First hole band in a continuum model of WSe₂/WS₂ at 1°

Take a moiré period of 7.6 nm and a mass of 0.43 mₑ, rounded so that a wave p = (h, j), in reciprocal vectors 60° apart, costs 81|p|² = 81(h² + hj + j²) meV. Summing over g = (1, 0), (−1, 1), (0, −1), and with illustrative couplings, one valley's holes see −42 Σ cos(g·r + 15°). K is (1/3, 1/3). With bands E₁(k) ≤ E₂(k) ≤ …, bound the first one's width W and the gap Δ = min E₂ − max E₁.

Bounds not marked as approximate are rounded outwards (lower ones down, upper ones up), scaled squared distances up and margins down. Percentages and bounds on W and Δ come from the printed numbers.

The potential is at least −121.8, so H ≥ 81|p|² − 121.8. Using that on the waves beyond a cutoff, in the Schur complement, gives a lower matrix to set against Ritz's. At Γ and ±K, combine each wave with its turns by 120°, which takes (1, 0) to (−1, 1), and by 240°, weighted by 1, ωᵐ and ω²ᵐ, with ω = exp(2πi/3). H conserves this rotation index m, and the waves with |p|² ≤ 1/3 give these small matrices:

k | m | diagonal entry | lowest level ≤ | with more waves
Γ | 0 | 0 | 0 | [−36.22, −36.21]
Γ | 1 | – | – | [50.88, 50.89]
Γ | 2 | – | – | [50.88, 50.89]
K | 0 | 27 − 42 cos 15° ≈ −13.569 | −13.56 | [−32.92, −32.91]
K | 1 | 27 − 42 cos 135° ≈ 56.70 | 56.70 | [35.30, 35.31]
K | 2 | 27 − 42 cos 255° ≈ 37.8704 | 37.88 | [27.90, 27.91]

Time reversal gives −K the levels of K, with m = 1 and 2 exchanged. In the whole zone |k| ≤ 1/√3, and one lower matrix serves for all levels below 52 if the omitted waves lie higher:

waves | omitted waves at least | upper − lower for E₁ and E₂ at the corners
13 | 81(√4 − 1/√3)² − 121.8 ≈ 42 | no bound
19 | 81(√7 − 1/√3)² − 121.8 ≈ 225 | up to about 0.50
37 | 81(√12 − 1/√3)² − 121.8 ≈ 553 | up to about 0.0020

The symmetry k → −k, the rotations and a mirror with complex conjugation leave 1/12 of the zone, a triangle with corners Γ = (0, 0), M = (1/2, 0) and K = (1/3, 1/3). Cut it into cells, and let μ ≤ E₁ be the lower matrix's least eigenvalue. For any point c, μ − 81|k − c|² is concave in k, so its least value at the corners bounds the whole cell. With rounded entries, four triangles give E₁ ≥ −36.92:

corners | μ there | c | 81 × squared distance to c | least difference
Γ, (1/4, 0), (1/12, 1/12) | −36.22, −34.84, −35.71 | (0.09, 0) | 0.66, 2.08, 0.53 | −36.92
(1/12, 1/12), (1/4, 0), (1/6, 1/6) | −35.71, −34.84, −34.48 | (0.12, 0.07) | 0.09, 1.03, 1.30 | −35.87
(1/6, 1/6), M, K | −34.48, −33.31, −32.92 | (0.3, 0.16) | 1.38, 2.73, 3.00 | −36.04
(1/4, 0), M, (1/6, 1/6) | −34.84, −33.31, −34.48 | (0.3, 0.07) | 0.89, 2.51, 1.16 | −35.82

From above, freeze each cell's lowest state at its centre. Its energy is convex in k, so the corners prove E₁ ≤ −30.34:

corners | frozen state's energy there
Γ, (1/4, 0), (1/6, 1/6) | −34.38, −34.22, −33.35
(1/6, 1/6), M, K | −31.79, −31.05, −30.34
(1/4, 0), (1/3, 1/12), (1/6, 1/6) | −34.34, −33.07, −34.00
(1/4, 0), M, (1/3, 1/12) | −33.33, −31.59, −33.54

E₂ is bounded from below like E₁, after adding to the lower matrix a large multiple of the projector on the centre's lowest state, which has rank one. Conversely, E₁ ≤ −36.2145 at Γ, E₁ ≥ −32.9154 at K and E₂ ≤ 25.7408 at M, so Δ ≤ 58.6562 and W ≥ 3.2991. The slack is the distance to that, as a share of it. Now bisect the worst cell repeatedly, each half keeping its parent's bound if that is better. Here the corner values and distances aren't rounded.

triangles, at most | min E₁ ≥ | max E₁ ≤ | min E₂ ≥ | W ≤ | slack | time
4 | −36.89 | −30.34 | 23.99 | 6.55 | 99% | 0.2 s
16 | −36.22 | −32.53 | 25.70 | 3.69 | 12% | 1.0 s
64 | −36.2149 | −32.9097 | 25.7387 | 3.3052 | 0.18% | 3.1 s

So 3.2991 ≤ W ≤ 3.3052 and 58.6484 ≤ Δ ≤ 58.6562 meV. The band is isolated, with Δ/W ≥ 17, and has m = 0, 0 and 0 at Γ, K and −K.

As the amplitude varies from its 42 meV, these are the lowest state's m and the least margin by which it lies below the next:

amplitude | Γ | K | −K
2 | 0, by 79 | 0, by 2.4 | 0, by 2.4
6 | 0, by 76 | 0, by 7.7 | 0, by 7.7
20 | 0, by 74 | 0, by 27 | 0, by 27
60 | 0, by 100 | 0, by 85 | 0, by 85